Three-index conditions on a few orbitals: ClSN, (12e, 9o)

The model geometry is Cs, with these bond lengths in Å: N–S 1.46; S–Cl 2.20. Angle: Cl–S–N 118°. H is the Coulomb Hamiltonian of 12 electrons in the 9 natural orbitals of a ¹A′ CASSCF/cc-pVDZ solution, with 14 inner orbitals (12 a′, 2 a″) kept full. This finite model is defined by its integrals in double precision, and its lower bounds say nothing about the continuum.

Orbitals (Cs labels; main atomic weights):
1 (a″): Cl 3pπ
2 (a′): σ(N–S, S–Cl); N 2s 54%, Cl 3p 22%
3 (a′): mixed; S 3p 37%, Cl 3p 33%
4 (a′): σ(N–S); N 2p 60%, S 3p 36%
5 (a′): in-plane π(N–S); N 2p 65%, Cl 3p 16%
6 (a″): π(N–S); S 3p 53%, N 2p 42%
7 (a″): π*(N–S); N 2p 57%, S 3p 39%
8 (a′): mixed; S 3p 41%, N 2p 31%
9 (a′): σ*(N–S); S 3p 41%, N 2p 28%

The determinant Φ with occupations |222222000⟩ lies at −911.3830 hartree. E is H's lowest singlet eigenvalue, in millihartree (mEh) from there, and −E will be called the correlation energy. On which orbitals must T1 and T2′ be imposed to mend the DQG lower bound?

Energy bounds are rounded outwards (lower ones down, upper ones up). The gaps and percentages that follow come from the printed numbers.

⟨H⟩ is linear in the one- and two-electron density matrices (the moments), so its minimum under conditions that every state obeys is a lower bound, here certified in interval arithmetic. The minimizing moments are called the optimum. With annihilators a, occupations n = a†a and their total N, ⟨B†B⟩ ≥ 0 for any linear combination B of monomials aa (D), a†a† (Q) or a†a (G). For aaa (T1) or a†aa (T2), the three-electron terms cancel in ⟨B†B + BB†⟩ ≥ 0. T2′ is ⟨B†B + CC†⟩ ≥ 0, where C is of type a†aa and B adds single annihilators to it. The moments are spin-invariant, and obey the sum rules ⟨X(N − 12)⟩ = ⟨XS_z⟩ = 0 for X = 1 or a†a.

Full CI (1,292 ¹A′ functions) gives a state Ψ with the leading weights |222222000⟩ 0.905, |222211110⟩ 0.020, |222220200⟩ 0.019, |222202020⟩ 0.017, |222121101⟩ 0.0088, |222112011⟩ 0.0071 and occupations 1.997, 1.991, 1.989, 1.971, 1.928, 1.923, 0.089, 0.083, 0.030. Ψ proves E ≤ −138.682 and is numerically exact, so a lower bound's gap to that is its own slack. DQG gives E ≥ −148.91 in 0.6 s, a gap of 10.228 mEh, or 7.4% of the correlation energy.

Restricted to k orbitals, T1 and T2′ are matrices with one row for each operator, or k(2k² − k + 1) spin-adapted rows. The DQG optimum, with (uncertified) occupations 1.995, 1.987, 1.985, 1.967, 1.916, 1.912, 0.110, 0.093, 0.034, violates them by over 10⁻⁵ on 3 of the 36 pairs, 26 of the 84 triples and 82 of the 126 quadruples of orbitals. An eigenvalue is the least value of a condition's mean square over B with coefficients of norm 1. Each line below adds the conditions on one of the most violated sets to DQG, or on all sets of a size at once, as separate matrices.
orbitals | rows | lowest eigenvalue | E ≥ | DQG gap closed
{6,8} | 14 | −0.0016 | −148.90 | 0.1%
{4,9} | 14 | −0.00018 | −148.91 | 0%
{4,6,8} | 48 | −0.0026 | −148.88 | 0.3%
{6,8,9} | 48 | −0.0022 | −148.89 | 0.2%
{4,7,9} | 48 | −0.0021 | −148.87 | 0.4%
{2,4,6,8} | 116 | −0.0034 | −148.84 | 0.7%
{5,6,7,8} | 116 | −0.0033 | −148.82 | 0.9%
{4,6,7,9} | 116 | −0.0033 | −148.79 | 1.2%
{4,6,7,8} | 116 | −0.0030 | −148.87 | 0.4%
all pairs | 504 | – | −148.89 | 0.2%
all triples | 4032 | – | −148.69 | 2.2%

Now grow the best of those quadruples, 4 [σ(N–S)], 6 [π(N–S)], 7 [π*(N–S)] and 9 [σ*(N–S)], by adding each time the orbital that exposes the lowest eigenvalue. The DQG optimum violates T1 on the set. For B = a₉↑a₆↓a₄↑ (braces are anticommutators), {B†, B} = n₄↑n₆↓n₉↑ + (1−n₄↑)(1−n₆↓)(1−n₉↑) = 1 − n₄↑ − n₆↓ − n₉↑ + n₄↑n₆↓ + n₄↑n₉↑ + n₆↓n₉↑ has the mean 0.0016 in Ψ, but −0.0007 in that optimum.
The DQG optimum violates T2′ on the set. For B = a†₇↓a₉↑a₄↑, {B†, B} = n₄↑(1−n₇↓)n₉↑ + (1−n₄↑)n₇↓(1−n₉↑) = n₇↓ − n₄↑n₇↓ + n₄↑n₉↑ − n₇↓n₉↑ has the mean 0.0015 in Ψ, but −0.0011 in that optimum. With 116 rows on {4,6,7,9} (0.6 s), E ≥ −148.79: 1.2% of the DQG gap is closed.

Adding orbital 1, 2, 3, 5 or 8 would expose an eigenvalue of −0.00039, −0.0015, −0.0019, −0.0037 or −0.0051, so 8 [mixed] is next. The previous optimum violates T1 on the enlarged set. Take B₁ = a₉↑a₈↓a₈↑, B₂ = a₉↑a₇↓a₇↑, B₃ = a₉↑a₆↓a₆↑ and B₄ = a₉↑a₄↓a₄↑.
rounded mean of | Ψ | optimum
{B₁†, B₁} = n₈↑n₈↓n₉↑ + (1−n₈↑)(1−n₈↓)(1−n₉↑) = 1 − n₈↑ − n₈↓ − n₉↑ + n₈↑n₈↓ + n₈↑n₉↑ + n₈↓n₉↑ | 0.93384 | 0.93219
{B₂†, B₂} = n₇↑n₇↓n₉↑ + (1−n₇↑)(1−n₇↓)(1−n₉↑) | 0.93099 | 0.92014
{B₃†, B₃} = n₆↑n₆↓n₉↑ + (1−n₆↑)(1−n₆↓)(1−n₉↑) | 0.03003 | 0.03630
{B₄†, B₄} = n₄↑n₄↓n₉↑ + (1−n₄↑)(1−n₄↓)(1−n₉↑) | 0.00132 | 0.00062
{B₁†, B₂} = [n₉↑ + (1−n₉↑)]a†₈↑a†₈↓a₇↓a₇↑ = a†₈↑a†₈↓a₇↓a₇↑ | 0.00693 | 0.00423
{B₁†, B₃} = [n₉↑ + (1−n₉↑)]a†₈↑a†₈↓a₆↓a₆↑ = a†₈↑a†₈↓a₆↓a₆↑ | −0.01279 | −0.00199
{B₁†, B₄} = [n₉↑ + (1−n₉↑)]a†₈↑a†₈↓a₄↓a₄↑ = a†₈↑a†₈↓a₄↓a₄↑ | −0.01014 | −0.01611
{B₂†, B₃} = [n₉↑ + (1−n₉↑)]a†₇↑a†₇↓a₆↓a₆↑ = a†₇↑a†₇↓a₆↓a₆↑ | −0.14076 | −0.15530
{B₂†, B₄} = [n₉↑ + (1−n₉↑)]a†₇↑a†₇↓a₄↓a₄↑ = a†₇↑a†₇↓a₄↓a₄↑ | −0.01353 | −0.01169
{B₃†, B₄} = [n₉↑ + (1−n₉↑)]a†₆↑a†₆↓a₄↓a₄↑ = a†₆↑a†₆↓a₄↓a₄↑ | 0.00296 | 0.00357
For B = B₁ − B₂ − 9B₃ + 55B₄, the last column gives ⟨B†B + BB†⟩ = 0.93219 + 0.92014 + 81×0.03630 + 3025×0.00062 − 2×0.00423 + 18×0.00199 − 110×0.01611 − 18×0.15530 + 110×0.01169 − 990×0.00357 = −0.12041, against 3.41544 in Ψ.
The previous optimum violates T2′ on the enlarged set. Take B₁ = a†₈↓a₈↑a₇↑ and B₂ = a†₆↓a₇↑a₆↑.
rounded mean of | Ψ | optimum
{B₁†, B₁} = n₇↑n₈↑(1−n₈↓) + (1−n₇↑)(1−n₈↑)n₈↓ = n₈↓ + n₇↑n₈↑ − n₇↑n₈↓ − n₈↑n₈↓ | 0.01088 | 0.00680
{B₂†, B₂} = n₆↑(1−n₆↓)n₇↑ + (1−n₆↑)n₆↓(1−n₇↑) | 0.00295 | 0.00449
{B₁†, B₂} = −[n₇↑ + (1−n₇↑)]a†₆↓a†₈↑a₈↓a₆↑ = −a†₆↓a†₈↑a₈↓a₆↑ | −0.00335 | −0.00590
In the last column the cross term's size exceeds the Cauchy–Schwarz limit √(0.00680×0.00449) = 0.00553. For B = B₁ + B₂, ⟨B†B + BB†⟩ = 0.00680 + 0.00449 − 2×0.00590 = −0.00051, against 0.00713 in Ψ. With 230 rows on {4,6,7,8,9} (0.7 s), E ≥ −148.56: 3.4% of the DQG gap is closed.

Adding orbital 1, 2, 3 or 5 would expose an eigenvalue of −0.00075, −0.0022, −0.0018 or −0.0068, so 5 [in-plane π(N–S)] is next. The previous optimum violates T2′ on the enlarged set. Take B₁ = a†₈↓a₈↑a₇↑ and B₂ = a†₆↓a₈↑a₅↑.
rounded mean of | Ψ | optimum
{B₁†, B₁} = n₇↑n₈↑(1−n₈↓) + (1−n₇↑)(1−n₈↑)n₈↓ = n₈↓ + n₇↑n₈↑ − n₇↑n₈↓ − n₈↑n₈↓ | 0.0109 | 0.0087
{B₂†, B₂} = n₅↑(1−n₆↓)n₈↑ + (1−n₅↑)n₆↓(1−n₈↑) | 0.0019 | 0.0005
{B₁†, B₂} = [n₈↑ + (1−n₈↑)]a†₆↓a†₇↑a₈↓a₅↑ = a†₆↓a†₇↑a₈↓a₅↑ | 0.0018 | 0.0035
In the last column the cross term's size exceeds the Cauchy–Schwarz limit √(0.0087×0.0005) = 0.0021. For B = B₁ − 2B₂, ⟨B†B + BB†⟩ = 0.0087 + 4×0.0005 − 4×0.0035 = −0.0033, against 0.0113 in Ψ. With 402 rows on {4,5,6,7,8,9} (1.0 s), E ≥ −147.68: 12% of the DQG gap is closed.

Adding orbital 1, 2 or 3 would expose an eigenvalue of −0.0016, −0.0047 or −0.0056, so 3 [mixed] is next. The previous optimum violates T2′ on the enlarged set. Take B₁ = a†₇↓a₅↑a₃↑, B₂ = a†₅↓a₇↑a₅↑, B₃ = a†₈↓a₈↑a₇↑ and B₄ = a†₆↓a₈↑a₃↑, with {B₁†, B₃} = {B₂†, B₄} = 0.
rounded mean of | Ψ | optimum
{B₁†, B₁} = n₃↑n₅↑(1−n₇↓) + (1−n₃↑)(1−n₅↑)n₇↓ = n₇↓ + n₃↑n₅↑ − n₃↑n₇↓ − n₅↑n₇↓ | 0.92692 | 0.91867
{B₂†, B₂} = n₅↑(1−n₅↓)n₇↑ + (1−n₅↑)n₅↓(1−n₇↑) | 0.01868 | 0.02214
{B₃†, B₃} = n₇↑n₈↑(1−n₈↓) + (1−n₇↑)(1−n₈↑)n₈↓ | 0.01088 | 0.01025
{B₄†, B₄} = n₃↑(1−n₆↓)n₈↑ + (1−n₃↑)n₆↓(1−n₈↑) | 0.01101 | 0.00986
{B₁†, B₂} = [n₅↑ + (1−n₅↑)]a†₃↑a†₅↓a₇↓a₇↑ = a†₃↑a†₅↓a₇↓a₇↑ | −0.00322 | −0.00748
{B₁†, B₄} = [n₃↑ + (1−n₃↑)]a†₅↑a†₆↓a₈↑a₇↓ = a†₅↑a†₆↓a₈↑a₇↓ | 0.08397 | 0.09205
{B₂†, B₃} = −[n₇↑ + (1−n₇↑)]a†₅↑a†₈↓a₈↑a₅↓ = −a†₅↑a†₈↓a₈↑a₅↓ | 0.01215 | 0.01326
{B₃†, B₄} = [n₈↑ + (1−n₈↑)]a†₆↓a†₇↑a₈↓a₃↑ = a†₆↓a†₇↑a₈↓a₃↑ | −0.00008 | −0.00101
For B = B₁ + 3B₂ − 5B₃ − 9B₄, the last column gives ⟨B†B + BB†⟩ = 0.91867 + 9×0.02214 + 25×0.01025 + 81×0.00986 − 6×0.00748 − 18×0.09205 − 30×0.01326 − 90×0.00101 = −0.01764, against 0.35637 in Ψ. With 644 rows on {3,4,5,6,7,8,9} (1.9 s), E ≥ −145.89: 30% of the DQG gap is closed.

Adding orbital 1 or 2 would expose an eigenvalue of −0.0018 or −0.0061, so 2 [σ(N–S, S–Cl)] is next. With 968 rows on {2,3,4,5,6,7,8,9} (6.1 s), E ≥ −141.20: 75% of the DQG gap is closed.

Orbital 1 [Cl 3pπ] comes last. With 1,386 rows on {1,2,3,4,5,6,7,8,9} (12 s), E ≥ −139.653: 91% of the DQG gap is closed, and 0.971 mEh (0.70% of the correlation energy) is left.

So 8 of the 9 orbitals, with 70% of the rows, bring 83% of what all 9 gain.